One electron on the bare nuclei of C₃H₂O₂ (SMILES C#COC=O)

The 7 nuclei of C₃H₂O₂ are fixed by this idealized Z-matrix, in bohr and degrees:
C1
C2 C1 2.25
O3 C2 2.5 C1 180
C4 O3 2.55 C2 116
O5 C4 2.3 O3 128 C2 0
H6 C1 2 C2 180
H7 C4 2.1 O3 108 C2 180
One nonrelativistic electron in ℝ³ has H = −½Δ − Σ Zᵢ/rᵢ in atomic units. We enclose the deepest levels of this ion, C₃H₂O₂³⁵⁺.

Bounds are rounded outwards (lower ones down, upper ones up). Percentages come from the printed numbers.

Near a nucleus Z, the other 6 attract by Φ + U₁ + U₂ + …, where the multipole Uₗ has the angular mean square (Mₗrˡ)²/(2l+1), so M₁ is the field. Its 1s level should be near e = −Z²/2 − Φ. Distances are shown rounded, but all sums use them unrounded.
C1: Φ = 6/2.25 + 8/4.75 + 6/6.30 + 8/6.53 + 1/2 + 1/8.20 ≈ 7.151, so e ≈ −25.151. The fields, 1.2 from C2, 0.35 from O3, 0.25 from H6, 0.19 from O5 and 2 more, combine to M₁ = 1.60; M₂ = 0.758 and M₃ = 0.190.
C2: Φ = 6/2.25 + 8/2.5 + 6/4.28 + 8/5.08 + 1/4.25 + 1/6.04 ≈ 9.243, so e ≈ −27.243. The fields, 1.3 from O3, 1.2 from C1, 0.33 from C4, 0.31 from O5 and 2 more, combine to M₁ = 0.673; M₂ = 1.10 and M₃ = 0.042.
O3: Φ = 6/4.75 + 6/2.5 + 6/2.55 + 8/4.36 + 1/6.75 + 1/3.77 ≈ 8.264, so e ≈ −40.264. The fields, 0.96 from C2, 0.92 from C4, 0.42 from O5, 0.27 from C1 and 2 more, combine to M₁ = 1.50; M₂ = 0.544 and M₃ = 0.269.
C4: Φ = 6/6.30 + 6/4.28 + 8/2.55 + 8/2.3 + 1/8.19 + 1/2.1 ≈ 9.567, so e ≈ −27.567. The fields, 1.5 from O5, 1.2 from O3, 0.33 from C2, 0.23 from H7 and 2 more, combine to M₁ = 1.41; M₂ = 0.827 and M₃ = 0.424.
O5: Φ = 6/6.53 + 6/5.08 + 8/4.36 + 6/2.3 + 1/8.13 + 1/3.89 ≈ 6.924, so e ≈ −38.924. The fields, 1.1 from C4, 0.42 from O3, 0.23 from C2, 0.14 from C1 and 2 more, combine to M₁ = 1.81; M₂ = 0.573 and M₃ = 0.222.

Cutting space into disjoint balls and their exterior, with Neumann conditions, lowers every level. For a nucleus alone in a ball of radius d, the slopes of hydrogen's regular s and p solutions at Zd give floors, in units of Z²: O (d = 0.7) has its first two levels above −0.503×64 and −0.181×64; C (d = 0.9) has its first two levels above −0.504×36 and −0.183×36; H (d = 0.6) has no level under −2.557. In O3's ball the others attract by at most Σ Z/(distance − 0.7) ≈ 6/4.05 + 6/1.8 + 6/1.85 + 8/3.66 + 1/6.05 + 1/3.07, which rounds up to 10.8. The exterior's potential is harmonic, so it is lowest on some ball's surface. For each ball, here are that attraction, the floors under its first two levels, and the floor under the potential on its surface.
ball | others | first | second | surface
C1 | 10.2 | −28.4 | −16.8 | −16.9
C2 | 13.7 | −31.9 | −20.3 | −20.4
O3 | 10.8 | −43.0 | −22.4 | −22.3
C4 | 14.5 | −32.7 | −21.1 | −21.2
O5 | 8.8 | −41.0 | −20.4 | −20.3
H7 (the worst H) | 11.0 | −13.6 | – | −12.7
So at most 5 levels lie under ρ = −22.4, set by O3's second level, and the ground energy is at least −43, against −648 for the united atom.

With that count, Temple's lower bound lies about σ²/(−22.4 − e) under the energy of a trial function with variance σ². A plain 1s has σ² ≈ M₁²/Z² + 9M₂²/2Z⁴ + 45M₃²/Z⁶. The factor 1 + Σ Uₗ(1/(lZ²) + r/((l+1)Z)), over l ≤ L, cancels those multipoles and gains about 9M₁²/4Z⁴ + 15M₂²/2Z⁶ + 525M₃²/8Z⁸.
C1: σ² ≈ 1.60²/36 + 0.758²/288 + 0.190²/1037 ≈ 0.073, and with every remainder bounded it is at most 0.074, costing 0.074/2.75 = 0.027. Polarizing gains 0.0044 + 9.2×10⁻⁵ + 1.4×10⁻⁶, and leaves σ² ≤ 0.0031, 0.00034, 0.00026 for L = 1, 2, 3.
C2: σ² ≈ 0.673²/36 + 1.10²/288 + 0.042²/1037 ≈ 0.017, and with every remainder bounded it is at most 0.018, costing 0.018/4.84 = 0.0037. Polarizing gains 0.00079 + 0.00019 + 6.9×10⁻⁸, and leaves σ² ≤ 0.0045, 6.6×10⁻⁵, 6.6×10⁻⁵ for L = 1, 2, 3.
O3: σ² ≈ 1.50²/64 + 0.544²/910 + 0.269²/5825 ≈ 0.035, and with every remainder bounded it is at most 0.036, costing 0.036/17.9 = 0.0020. Polarizing gains 0.0012 + 8.5×10⁻⁶ + 2.8×10⁻⁷, and leaves σ² ≤ 0.00036, 2.8×10⁻⁵, 1.3×10⁻⁵ for L = 1, 2, 3.
C4: σ² ≈ 1.41²/36 + 0.827²/288 + 0.424²/1037 ≈ 0.058, and with every remainder bounded it is at most 0.059, costing 0.059/5.17 = 0.011. Polarizing gains 0.0035 + 0.00011 + 7.0×10⁻⁶, and leaves σ² ≤ 0.0029, 0.00042, 0.00016 for L = 1, 2, 3.
O5: σ² ≈ 1.81²/64 + 0.573²/910 + 0.222²/5825 ≈ 0.052, and with every remainder bounded it is at most 0.052, costing 0.052/16.5 = 0.0032. Polarizing gains 0.0018 + 9.4×10⁻⁶ + 1.9×10⁻⁷, and leaves σ² ≤ 0.00052, 3.9×10⁻⁵, 2.7×10⁻⁵ for L = 1, 2, 3.

Lehmann's method treats the 5 functions together: if (H−λ)(H−ρ) is negative on the span of m of them, m levels lie between λ and ρ. Terms between sites are bounded by Cauchy–Schwarz. This and Ritz's upper bounds take 0.5 s of interval arithmetic. The table has each level's enclosure without polarization, its widths before rounding as L grows, and the best enclosure.
level | near | L=0 | widths at L=1, 2, 3 | best | width/Φ
1 | O3 | [−40.2661, −40.2640] | 2×10⁻⁵, 1×10⁻⁶, 6×10⁻⁷ | [−40.2653015, −40.2653008] | 8×10⁻⁶%
2 | O5 | [−38.9269, −38.9237] | 3×10⁻⁵, 2×10⁻⁶, 1×10⁻⁶ | [−38.925568, −38.925566] | 3×10⁻⁵%
3 | C4 | [−27.579, −27.567] | 0.0006, 8×10⁻⁵, 3×10⁻⁵ | [−27.57076, −27.57072] | 0.0004%
4 | C2 | [−27.2468, −27.2431] | 0.0009, 2×10⁻⁵, 2×10⁻⁵ | [−27.24419, −27.24416] | 0.0003%
5 | C1 | [−25.178, −25.150] | 0.001, 0.0001, 9×10⁻⁵ | [−25.15546, −25.15536] | 0.001%

The O levels spread over at least 1.33, from O3 up to O5. The C levels spread over at least 2.41, from C4 up to C1. To more digits C1's e is in [−25.1507938, −25.1507937], so level 5 lies between 0.00456 and 0.00467 below it. The balls' −43 was 6.8% too low.